Raising a lower bound for paired electrons, a few operators at a time: 8 electrons in 8 orbitals of the molecule C₂H₇NS (SMILES CSCN)

The molecule C₂H₇NS (SMILES CSCN, with its heavy atoms numbered from the left). Bond lengths in Å: C1–S 1.82; S–C3 1.87; C3–N 1.42; C3–H9 1.09. We keep 8 electrons in 8 localized RHF/6-31G orbitals, and freeze the other 34. Filled in the mean field: 1 = σ(C3–N), 2 = σ(C3–H9), 3 = σ(C1–S), 4 = σ(S–C3). Empty: 5 = σ*(S–C3), 6 = σ*(C1–S), 7 = σ*(C3–H9), 8 = σ*(C3–N).

We keep only the states in which every orbital is empty or holds a pair (seniority zero), so that each orbital is a pseudospin. Let b_p remove the pair from orbital p, and n_p = b_p†b_p. Operators on different orbitals commute, b_p b_p = 0 and b_p b_p† = 1 − n_p. Then H = Σ ε_p n_p + Σ_(p<q) [V_pq n_p n_q + K_pq (b_p†b_q + b_q†b_p)], where ε is the energy of a pair, V the repulsion of two pairs and K the exchange integral. It is defined by these rounded values, in millihartree, and any others are zero.
ε1 = −6340, ε2 = −5963, ε3 = −4902, ε4 = −6174, ε5 = −4949, ε6 = −3526, ε7 = −4233, ε8 = −4451
V12 = 1592, V13 = 818, V14 = 1431, V15 = 1529, V16 = 798, V17 = 1601, V18 = 2366, V23 = 787, V24 = 1489, V25 = 1543, V26 = 801, V27 = 2235, V28 = 1679, V34 = 1344, V35 = 1258, V36 = 1789, V37 = 788, V38 = 833, V45 = 1758, V46 = 1304, V47 = 1474, V48 = 1494, V56 = 1226, V57 = 1538, V58 = 1599, V67 = 797, V68 = 815, V78 = 1688
K12 = 15, K14 = 12, K15 = 16, K17 = 16, K18 = 168, K23 = 1, K24 = 17, K25 = 21, K26 = 3, K27 = 159, K28 = 23, K34 = 15, K35 = 13, K36 = 130, K37 = 1, K45 = 129, K46 = 14, K47 = 15, K48 = 16, K56 = 14, K57 = 20, K58 = 25, K67 = 1, K68 = 1, K78 = 23

E₀ is the lowest energy of this H for 4 pairs. Leaving out states can only raise the energy, so a lower bound for this H is not one for the whole active space. ⟨H⟩ is linear in the moments, the expectation values of normal-ordered products. As H is real, we can take the state to be real, so that a product and its adjoint have the same moment. Minimizing ⟨H⟩ over all values of the moments that meet a chosen set of necessary conditions is a semidefinite program, and gives a lower bound (the moment or sum-of-squares hierarchy, or bootstrap).

The conditions that we impose are:
- Products of occupations have the moments of some probability distribution over determinants with 4 pairs. Any other moment has the box bounds ±0.5.
- The square O†O has ⟨O†O⟩ ≥ 0 for every real combination O of the operators in a chosen basis, so that their moment matrix ⟨A†B⟩ is positive semidefinite. The basis can hold products of b, b† and n on up to two orbitals. The matrix has a block for each change in the number of pairs: b (with nb), b† (with nb†), b†b (with 1, n and nn), bb and b†b†. A moment enters the program when it first appears in H or in a condition, so a larger basis can bring new unknowns. So we test a candidate on the known part of its matrix, leaving out the operators whose products with it are new moments.

This H is small enough to diagonalize, so we do that first. To make a trial state, we take the main kets of the exact lowest state, and optimize and round their amplitudes. This trial state, which we don't normalize, gives an upper bound. Its kets list the orbitals that hold a pair.
ψ = 500|1 2 3 4⟩ − 49|1 2 3 5⟩ − 48|1 2 4 6⟩ − 46|1 3 4 7⟩ − 41|2 3 4 8⟩ − 5|1 3 4 5⟩ + 5|1 2 5 6⟩ + 4|1 3 5 7⟩ + 4|1 4 6 7⟩ − 4|1 3 4 8⟩ + 4|2 3 5 8⟩ + 4|2 4 6 8⟩ + 4|3 4 7 8⟩ − 3|2 3 4 5⟩ − 3|1 2 3 6⟩ − 3|1 2 3 8⟩
Its energy is U ≈ −15972.041, and its correlation energy, counted from its first ket, is 54. The orbitals hold 1.99, 1.98, 1.98, 1.98, 0.02, 0.02, 0.02 and 0.01 electrons. By the gap we mean U minus the lower bound, and by a gain or loss a rise or fall of the lower bound. We also use E₀ to judge our progress and decide when to stop.

We start with these operators in the basis:
Block b†: b1†, b2†, b3†, b4†, b5†, b6†, b7†, b8†
The bound is then −16042.2.

At each step we look for single operators or small groups that would rule out the current minimizer, and shortlist them, mainly by cheap estimates that use ψ. We try each candidate by solving again, and keep the one that raises the bound most per operator. Those that we show or work through are picked afterwards: the winner, and a sample that favours large gains and violations. Choices are made before rounding, and ties or very near ties are broken arbitrarily. Gains, losses and computed bounds follow from the rounded gaps, so a very small gain or loss shows as zero. Moments, matrix entries, weights and other diagnostics are each rounded from unrounded values, so they can disagree in the last digits, or show as zero when small. Numbers are computed in floating point unless they are called proved. Proved bounds are rounded outwards, and the windows between them come from the printed numbers, as do percentages. By the minimizer we mean the optimal moments, taken near their analytic centre if they aren't unique.

The dual solution is a certificate: it writes ⟨H⟩ as the bound plus nonnegative terms, such as weighted squares. A term's slack is its value in ψ, so the slacks add up to the gap and show where the bound, or ψ, falls short. In a tight certificate, an operator's square can therefore have a large weight only if the operator nearly annihilates ψ. A certificate's split into squares isn't unique, so squares that we quote in different places can come from different splits.

Step 1. The gap is 70.2. We try 29 candidates, and show 11.
(a) The minimizer has ⟨b5†b8⟩ = −0.5 (0.00 in ψ; coefficient 50 in ⟨H⟩, counting every term with this moment), ⟨b7†b8⟩ = −0.5 (0.00 in ψ; coefficient 46 in ⟨H⟩), ⟨b5†b7⟩ = −0.49 (0.00 in ψ; coefficient 40 in ⟨H⟩), ⟨n5⟩ = 0.01, ⟨n7⟩ = 0 and ⟨n8⟩ = 0.01. For O = b5 + b7 + b8,
⟨O†O⟩ = ⟨n5⟩ + ⟨n7⟩ + ⟨n8⟩ + 2⟨b5†b7⟩ + 2⟨b5†b8⟩ + 2⟨b7†b8⟩ = 0.01 + 0.00 + 0.01 − 0.98 − 1.00 − 1.00 = −2.96, against 0.03 in ψ.
Adding b5, b7 and b8 gains 55.4.
(b) The minimizer has ⟨b5†b6⟩ = −0.5 (0.00 in ψ; coefficient 28 in ⟨H⟩), ⟨n6⟩ = 0.01 and ⟨n5n6⟩ = 0.01. For O = n6b5† + 0.4 b6†,
⟨O†O⟩ = [⟨n6⟩ − ⟨n5n6⟩] + 0.16[1 − ⟨n6⟩] + 0.8⟨b5†b6⟩ = 0.00 + 0.16 − 0.40 = −0.24, against 0.17 in ψ.
Adding n6b5† would bring in 6 new moments. It gains 8.9.
(c) For O = b5 + b6,
⟨O†O⟩ = ⟨n5⟩ + ⟨n6⟩ + 2⟨b5†b6⟩ = 0.01 + 0.01 − 1.00 = −0.98, against 0.02 in ψ.
Adding b5 and b6 gains 10.4.
Gains from other candidates: n5 and b5†b6 → 10.6; n5 and b5†b8 → 20.1; b6†b5 and n6 → 10.5; n5b6† → 8.4; n6b7† → 0.3; n7b8† → 15.4; n7b8† and n8b7† → 18.1; n8b7† → 15.1.
We keep b5, b7 and b8. The new certificate has b5 in the square of b8 + 0.76 b7 + 0.68 b5, with weight 32, and its cross terms with b5 supply 44 of the coefficient 50 of ⟨b5†b8⟩ in ⟨H⟩.

In tables, O combines the new operators, and perhaps some already in the basis, so that its square has a negative average at the minimizer.

Step 2. The gap is 14.81. We try 29 candidates, and show 9.
Terms with most slack, taking at most one from each block: 23(0.5 + ⟨b5†b6⟩) has 11.4.
The off-diagonal moments that lower the minimizer's energy most, relative to ψ, are ⟨b5†b6⟩ = −0.5 (0.00 in ψ; coefficient 28 in ⟨H⟩), ⟨b6†b7⟩ = −0.5 (0.00 in ψ; coefficient 2 in ⟨H⟩) and ⟨b6†b8⟩ = −0.5 (0.00 in ψ; coefficient 2 in ⟨H⟩).
The minimizer has ⟨b5†b6⟩ = −0.5 (0.00 in ψ; coefficient 28 in ⟨H⟩), ⟨n6⟩ = 0.01 and ⟨n5n6⟩ = 0.01. For O = n6b5† + 0.4 b6†,
⟨O†O⟩ = [⟨n6⟩ − ⟨n5n6⟩] + 0.16[1 − ⟨n6⟩] + 0.8⟨b5†b6⟩ = 0.00 + 0.16 − 0.40 = −0.24, against 0.17 in ψ.
Adding n6b5† would bring in 6 new moments, and constrain ⟨b5†b6⟩, whose box-bound term has slack 11.4. It gains 9.57.
Other candidates:
add | O | ⟨O†O⟩ | in ψ | gain
1, n5, b5†b6 | b5†b6 + 0.8 n5 + 0.3 | −1.0 | 0.11 | 11.36
n5, b5†b6 | n5 + b5†b6 | −1.0 | 0.02 | 11.36
b6†b5, n6 | b6†b5 + n6 | −1.0 | 0.02 | 11.22
b6 | b6 + b7 | −1.0 | 0.02 | 12.46
n5b6† | n5b6† + 0.4 b5† | −0.23 | 0.17 | 8.68
n5b6†, n6b5† | n5b6† + n6b5† | −1.0 | 0.02 | 11.39
n7b6† | n7b6† + 0.4 b7† | −0.24 | 0.17 | 0.49
n6b8†, n8b6† | n6b8† + n8b6† | −1.0 | 0.02 | 0.82
We keep b6.

If a square averages to −v at the minimizer, forcing it up to zero should raise the bound by about kv²/2, where k is its stiffness. A new operator often gains more than that, since it allows other squares too. One extra solve gives the stiffness of every square: 1/k = gᵀ(∇²Φ)⁻¹g, where g is the gradient of that average with respect to the independent moments, and Φ = −μ Σ log det is the interior-point solver's barrier, summed over the blocks and scalar inequalities, at the central path's point with μ = gap/200. These estimates can be a poor guide, so we leave them out at steps where box bounds account for much of the gap, and out of a step's table, or its set of worked examples, if that has an estimate far above the gap.

Step 3. The gap is 2.354. We try 26 candidates, and show 7.
Slack in each block or other part of the certificate, leaving out any that rounds to zero: determinants 0.25, b 1.53, b† 0.57.
Off the diagonal, the energy is lowered most by ⟨b2†b7⟩ = −0.097 (−0.091 in ψ; coefficient 318 in ⟨H⟩), ⟨b5†b8⟩ = −0.012 (0.001 in ψ; coefficient 50 in ⟨H⟩) and ⟨b3†b6⟩ = −0.0972 (−0.0951 in ψ; coefficient 260 in ⟨H⟩).
The minimizer has ⟨n7⟩ = 0.000 (0.008 in ψ), ⟨n2n7⟩ = 0 and ⟨b2†b7⟩ = −0.097. For O = n7b2† + 0.1 b7†,
⟨O†O⟩ = [⟨n7⟩ − ⟨n2n7⟩] + 0.01[1 − ⟨n7⟩] + 0.2⟨b2†b7⟩ = 0.0000 + 0.0100 − 0.0194 = −0.0094, against 0.00007 in ψ.
Adding n7b2† would bring in 6 new moments, and give the enlarged matrix the lowest eigenvalue −0.015, whose eigenvector's square has stiffness 19000, which suggests a gain of 2.1. It gains 0.870.
Other candidates:
add | lowest eigenvector of the enlarged matrix | eigenvalue −v | eigenvector's square in ψ | k | kv²/2 | gain
n2, b2†b7 | b2†b7 + 0.1 n2 | −0.0093 | 0.00003 | 47000 | 2.0 | 0.870
n5, b5†b6, n5n6 | 0.8 b5†b6 + 0.5 n5 − 0.3 n5n6 | −0.0083 | 0.0090 | 24000 | 0.83 | 0.255
b2 | b7 + 0.1 b8 + 0.1 b5 + 0.1 b2 + … | −0.010 | 0.0003 | 54000 | 2.7 | 1.088
n5b6 | 0.8 b6 − 0.5 n5b6 + 0.4 b5 | −0.0046 | 0.0072 | 54000 | 0.57 | 0.230
n8b6 | 0.7 b6 − 0.6 b8 − 0.5 n8b6 | −0.0025 | 0.0062 | 24000 | 0.075 | 0.083
n5b6†, n6b5† | 0.8 n6b5† + 0.6 n5b6† + … | −0.010 | 0.010 | 17000 | 0.85 | 0.255
We keep b2. To see why b7 and b2 go together, note that b7|1 3 4 7⟩ = b2|1 2 3 4⟩. These kets have amplitudes −46 and 500 in ψ, so they cancel in b7 + 0.092 b2. Its square averages to 0.000005 in ψ, against 0.0084 for b7 alone. The new certificate has b2 in the square of b7 + 0.21 b8 + 0.19 b5 + 0.1 b2 + …, with weight 118.

Step 4. The gap is 1.266. We try 17 candidates, and show 4.
Off the diagonal, the energy is lowered most by ⟨b4†b5⟩ = −0.0995 (−0.0970 in ψ; coefficient 258 in ⟨H⟩), ⟨b5†b8⟩ = −0.008 (0.001 in ψ; coefficient 50 in ⟨H⟩), ⟨b3†b6⟩ = −0.0965 (−0.0951 in ψ; coefficient 260 in ⟨H⟩) and ⟨b4†b7⟩ = −0.010 (0.000 in ψ; coefficient 30 in ⟨H⟩).
The minimizer has ⟨b5†b6⟩ = −0.010 (0.001 in ψ; coefficient 28 in ⟨H⟩). For A = n6b5† and B = n5b6†,
⟨A†A⟩ = ⟨n6⟩ − ⟨n5n6⟩ = 0.00923
⟨A†B⟩ = ⟨b5†b6⟩ = −0.00995, ⟨B†B⟩ = ⟨n5⟩ − ⟨n5n6⟩ = 0.01035
So O = A + 0.9B has ⟨O†O⟩ = −0.00030, against 0.018 in ψ.
Adding n5b6† and n6b5† would bring in 12 new moments, and give eigenvalue −0.00018 and stiffness 10000, so we expect less than 0.001. They gain 0.004, though neither helps alone.
Other candidates:
add | eigenvector | −v | in ψ | k | kv²/2 | gain
b1 | 0.9 b8 + 0.3 b5 − 0.2 b6 + 0.08 b1 + … | −0.0056 | 0.0020 | 90000 | 1.4 | 0.377
b3 | 0.9 b6 + 0.4 b5 − 0.2 b8 + 0.09 b3 + … | −0.0072 | 0.0023 | 43000 | 1.1 | 0.215
b4 | 0.8 b5 + 0.4 b6 + 0.3 b8 + 0.09 b4 + … | −0.0082 | 0.0024 | 77000 | 2.6 | 0.493
We keep b4. Note that b5|1 2 3 5⟩ = b4|1 2 3 4⟩. These kets have amplitudes −49 and 500 in ψ, so they cancel in b5 + 0.098 b4. Its square averages to 0.00014 in ψ, against 0.010 for b5 alone. The new certificate has b4 in the square of b5 + 0.61 b7 + 0.51 b8 + 0.11 b4 + …, with weight 45, and its cross terms with b4 supply 5.1 of the coefficient 32 of ⟨b4†b8⟩ in ⟨H⟩.

Step 5. The gap is 0.773. We try 18 candidates, and show 5.
(a) The minimizer has ⟨b6†b8⟩ = 0.0062 (0.000 in ψ; coefficient 2 in ⟨H⟩), ⟨n3⟩ = 0.99, ⟨n6⟩ = 0.0094, ⟨n8⟩ = 0.004, ⟨b3†b6⟩ = −0.096 and ⟨b3†b8⟩ = 0.000. For O = b6 − 0.7 b8 + 0.1 b3,
⟨O†O⟩ = ⟨n6⟩ + 0.49⟨n8⟩ + 0.01⟨n3⟩ − 1.4⟨b6†b8⟩ + 0.2⟨b3†b6⟩ − 0.14⟨b3†b8⟩ = 0.0094 + 0.0020 + 0.0099 − 0.0087 − 0.0192 + 0.0000 = −0.0066, against 0.0033 in ψ.
Adding b3 would give eigenvalue −0.0057 and stiffness 29000, so we expect 0.47. It gains 0.113.
(b) The minimizer has ⟨n8⟩ = 0.0042 (0.0068 in ψ), ⟨n1⟩ = 0.99, ⟨b1†b6⟩ = 0.000 and ⟨b1†b8⟩ = −0.081. For O = b8 − 0.4 b6 + 0.1 b1,
⟨O†O⟩ = ⟨n8⟩ + 0.16⟨n6⟩ + 0.01⟨n1⟩ − 0.8⟨b6†b8⟩ + 0.2⟨b1†b8⟩ − 0.08⟨b1†b6⟩ = 0.0042 + 0.0015 + 0.0099 − 0.0050 − 0.0162 + 0.0000 = −0.0056, against 0.0019 in ψ.
Adding b1 would give eigenvalue −0.0057 and stiffness 37000, so we expect 0.60. It gains 0.258.
Gains from other candidates: n1 and b1†b8 → 0.076; b8†b1 and n8 → 0.076; n8b1† → 0.076.
We keep b1. Note that b8|2 3 4 8⟩ = b1|1 2 3 4⟩. These kets have amplitudes −41 and 500 in ψ, so they cancel in b8 + 0.082 b1. Its square averages to 0.00010 in ψ, against 0.0068 for b8 alone. The new certificate has b1 in the square of b8 + 0.08 b1 + 0.07 b7 + 0.06 b5 + …, with weight 637, and its cross terms with b1 supply 104 of the coefficient 336 of ⟨b1†b8⟩ in ⟨H⟩.

Step 6. The gap is 0.515. We try 24 candidates, and show 7.
Slack by part: determinants 0.12, b 0.05, b† 0.35.
Terms with most slack: the square of b1† + 0.9 b4† + 0.51 b3† + 0.11 b2† + … with weight 642 has 0.21.
(a) The minimizer has ⟨n2n5⟩ = 0.00978 (0.00948 in ψ). For A = n5b2† and B = b5†,
⟨A†A⟩ = ⟨n5⟩ − ⟨n2n5⟩ = 0.000066
⟨A†B⟩ = ⟨b2†b5⟩ = −0.0107, ⟨B†B⟩ = 1 − ⟨n5⟩ = 0.99
So O = A + 0.01B has ⟨O†O⟩ = −0.000049, against 0.000064 in ψ.
Adding n5b2† would bring in 6 new moments, and give eigenvalue −0.000050 and stiffness 34000, so we expect less than 0.001. It gains 0.000.
(b) The minimizer has ⟨b3†b5⟩ = −0.009 (0.000 in ψ; coefficient 26 in ⟨H⟩), ⟨b5†b6⟩ = 0 (0.0006 in ψ; coefficient 28 in ⟨H⟩), ⟨b4†b6⟩ = −0.009 (−0.006 in ψ; coefficient 28 in ⟨H⟩), ⟨n3⟩ = 0.99, ⟨n4⟩ = 0.99, ⟨n5⟩ = 0.0098, ⟨n6⟩ = 0.0094, ⟨b3†b4⟩ = 0.00, ⟨b3†b6⟩ = −0.096 and ⟨b4†b5⟩ = −0.097. For O = b6 + 0.9 b5 + 0.1 b3 + 0.1 b4,
⟨O†O⟩ = ⟨n6⟩ + 0.81⟨n5⟩ + 0.01⟨n3⟩ + 0.01⟨n4⟩ + 1.8⟨b5†b6⟩ + 0.2⟨b3†b6⟩ + 0.2⟨b4†b6⟩ + 0.18⟨b3†b5⟩ + 0.18⟨b4†b5⟩ + 0.02⟨b3†b4⟩ = 0.0371 (diagonal) − 0.0401 (cross terms) = −0.0030, against 0.00017 in ψ.
Adding b3 would give eigenvalue −0.0017 and stiffness 75000, so we expect 0.11. It gains 0.040.
(c) The minimizer has ⟨n4n6⟩ = 0.00935 (0.00903 in ψ). For A = n6b4† and B = b6†,
⟨A†A⟩ = ⟨n6⟩ − ⟨n4n6⟩ = 0
⟨A†B⟩ = ⟨b4†b6⟩ = −0.0095, ⟨B†B⟩ = 1 − ⟨n6⟩ = 0.99
So O = A + 0.01B has ⟨O†O⟩ = −0.000091, against 0.00011 in ψ.
Adding n6b4† would bring in 6 new moments, and give eigenvalue −0.000092 and stiffness 23000, so we expect less than 0.001. It gains 0.000.
Gains from other candidates: n4 and b4†b6 → 0.000; n4 and b4†b7 → 0.001; n4b6 → 0.000; n4b7 → 0.001.
We keep b3. Note that b6|1 2 4 6⟩ = b3|1 2 3 4⟩. These kets have amplitudes −48 and 500 in ψ, so they cancel in b6 + 0.096 b3. Its square averages to 0.000040 in ψ, against 0.0092 for b6 alone. The new certificate has b3 in the square of b6 + 0.13 b5 + 0.1 b3 + 0.03 b7 + …, with weight 95, and its cross terms with b3 supply 0.48 of the coefficient 2 of ⟨b3†b7⟩ in ⟨H⟩.

Step 7. The gap is 0.475. We try 41 candidates, and show 7.
Off the diagonal, the energy is lowered most by ⟨b1†b7⟩ = −0.008 (0.000 in ψ; coefficient 32 in ⟨H⟩), ⟨b4†b7⟩ = −0.008 (0.000 in ψ; coefficient 30 in ⟨H⟩), ⟨b3†b5⟩ = −0.008 (0.000 in ψ; coefficient 26 in ⟨H⟩) and ⟨b3†b6⟩ = −0.0958 (−0.0951 in ψ; coefficient 260 in ⟨H⟩).
Gains from some candidates: the constant and b3†b5 → 0.000; n2 and b2†b8 → 0.000; n4 and b4†b7 → 0.001; n4b7 → 0.001; n5b1† → 0.000; n6b4† → 0.000; n7b4† → 0.001.
A larger group can help where its members can't. So when progress is slow, we may also add many of a block's operators at once, and repeatedly drop those that the certificate needs least. Of the groups along the way that are small enough for one step (never over 14) and keep over 15% of the gain that the pruning starts with, we take the one that gains most per operator. Blocks that lack fewer than four operators are left out. A dash means that the operators added gain too little to be worth pruning, or that pruning left no such group. In blocks b†b, b and b† the pruning starts from only 40 of the missing operators.
block | missing operators | gain from all | group left by pruning | its gain | per operator
b†b | 93 | 0.261 | b7†b8, b8†b7, n8, n2n7, n2n8, n4n5, n7n8 | 0.040 | 0.0057
b | 56 | 0.261 | n1b5, n1b7, n1b8, n2b5, n2b7, n2b8, n3b5, n6b5, n7b5, n7b8, n8b5, n8b7 | 0.172 | 0.014
b† | 56 | 0.261 | n3b4†, n6b4† | 0.045 | 0.023
bb | 28 | 0.000 | – | – | –
b†b† | 28 | 0.000 | – | – | –
We keep n3b4† and n6b4†.

Step 8. The gap is 0.430. We try 48 candidates, and show 4.
Gains from some candidates: n3b4 → 0.001; n6b4 → 0.001; n3b2† → 0.001; b3b4 and b3b7 → 0.000.
We again add many operators at once and prune them. In blocks b†b, b and b† the pruning starts from only 40 of the missing operators.
block | missing operators | gain from all | group left by pruning | its gain | per operator
b†b | 93 | 0.216 | b7†b8, b8†b7, n8, n1n7, n1n8, n2n7, n2n8, n3n7, n3n8, n4n5, n6n7, n6n8, n7n8 | 0.045 | 0.0035
b | 56 | 0.216 | n1b2, n1b7, n1b8, n2b5, n2b7, n3b5, n6b2, n6b5, n6b7 | 0.100 | 0.011
b† | 54 | 0.216 | n1b2†, n8b1†, n4b2†, n5b2†, n8b2† | 0.039 | 0.0078
bb | 28 | 0.000 | – | – | –
b†b† | 28 | 0.002 | – | – | –
We keep n1b2, n1b7, n1b8, n2b5, n2b7, n3b5, n6b2, n6b5 and n6b7.

With 19 operators added, the bound is −15972.371 and the gap is 0.330. We stop here, because little is left to gain in this way.

Gains from completing one block: b†b → 0.116; b → 0.116; b† → 0.116; bb → 0.003; b†b† → 0.083.
Putting every allowed operator into the basis would leave a gap of 0.214.

To see which of the first 7 choices still matter, we take each out of the final basis in turn:
operators | gain when added | loss if removed now
b5, b7, b8 | 55.4 | 69.1
b6 | 12.46 | 11.04
b2 | 1.088 | 1.064
b4 | 0.493 | 0.212
b1 | 0.258 | 0.198
b3 | 0.040 | 0.045
n3b4†, n6b4† | 0.045 | 0.015

A cheaper search takes the candidate with the highest score per operator at each step, without trying the others. Let −v be the lowest eigenvalue that the candidate's block would have at the minimizer, and s the average in ψ of that eigenvector's square. From the same start, each score picks up to 19 operators, and stops sooner if it finds no candidate that fits. These are its picks, and the gap after each:
By the violation v: n7b8† and n8b7† → 52.1; n5b6† and n6b5† → 41.5; n6b8† and n8b6† → 40.7; n5b8† and n8b5† → 19.05; n6b7† and n7b6† → 18.55; n5b7† and n7b5† → 2.166; n7b2† → 1.951; n5, b5†b6 and b5†b7 → 1.935; b5†b8 → 1.607; b5†b4 → 1.072; b5†b3 → 1.005.
By the relative violation v/(v + s): n7b2† → 69.6; n7b6† → 69.3; n7b3† → 69.3; n6b7† → 69.3; n3b7† → 69.3; n8b5† → 52.6; n5b8† → 49.5; n5b1† → 49.5; n5b6† → 40.0; n5b4† → 40.0; n3b5† → 39.9; n6b5† → 38.2; n3b4† → 38.2; n5b3† → 38.2; n4b6† → 38.1; n8b1† → 38.1; n1b5† → 38.0; n1b4† → 38.0; n1b3† → 38.0.
By their product v²/(v + s): b5, b7 and b8 → 14.81; b6 → 2.354; n7b2† → 1.484; b4 → 1.033; b2 → 0.773; b3 → 0.660; n7b2 → 0.628; b1 → 0.389; n6b4† → 0.388; b3b6 and b4b6 → 0.345; n6b4 → 0.344; n1b2† → 0.344; n1b2 → 0.339; n1b8 → 0.325; n1b8† → 0.301; n1b7 → 0.296.
The search above, which also added many operators at once and pruned them, left 0.330 after 19 operators.

The sum-of-squares certificate for the conditions that we chose, rounded to rational numbers and verified in exact arithmetic, proves E₀ ≥ −15972.371. These are some of its main squares:
weight | operator | slack
1564 | b5 − 0.16 n3b5 − 0.16 n6b5 + 0.08 b4 + … | 0.064
1475 | b8 + 0.08 b1 + 0.07 n1b7 + … | 0.025
1390 | b7 − 0.09 n1b7 + 0.09 b2 + 0.03 n2b5 + … | 0.106
1068 | b6 + 0.1 b3 + … | 0.011
617 | n6b4† + 0.94 n3b4† − 0.9 b4† + … | 0.001
593 | b1† + 0.08 b8† + … | 0.032
Note that b1†|2 3 4 8⟩ = b8†|1 2 3 4⟩. These kets have amplitudes −41 and 500 in ψ, so they cancel in b1† + 0.082 b8†. Its square averages to 0.000038 in ψ, against 0.0067 for b1† alone.

With the trial state, we have proved −15972.371 ≤ E₀ ≤ −15972.040, a window of 0.331, or 0.61% of ψ's correlation energy. Our earlier diagonalization gave E₀ ≈ −15972.254, so the lower bound is off by 0.117 and the upper by 0.214.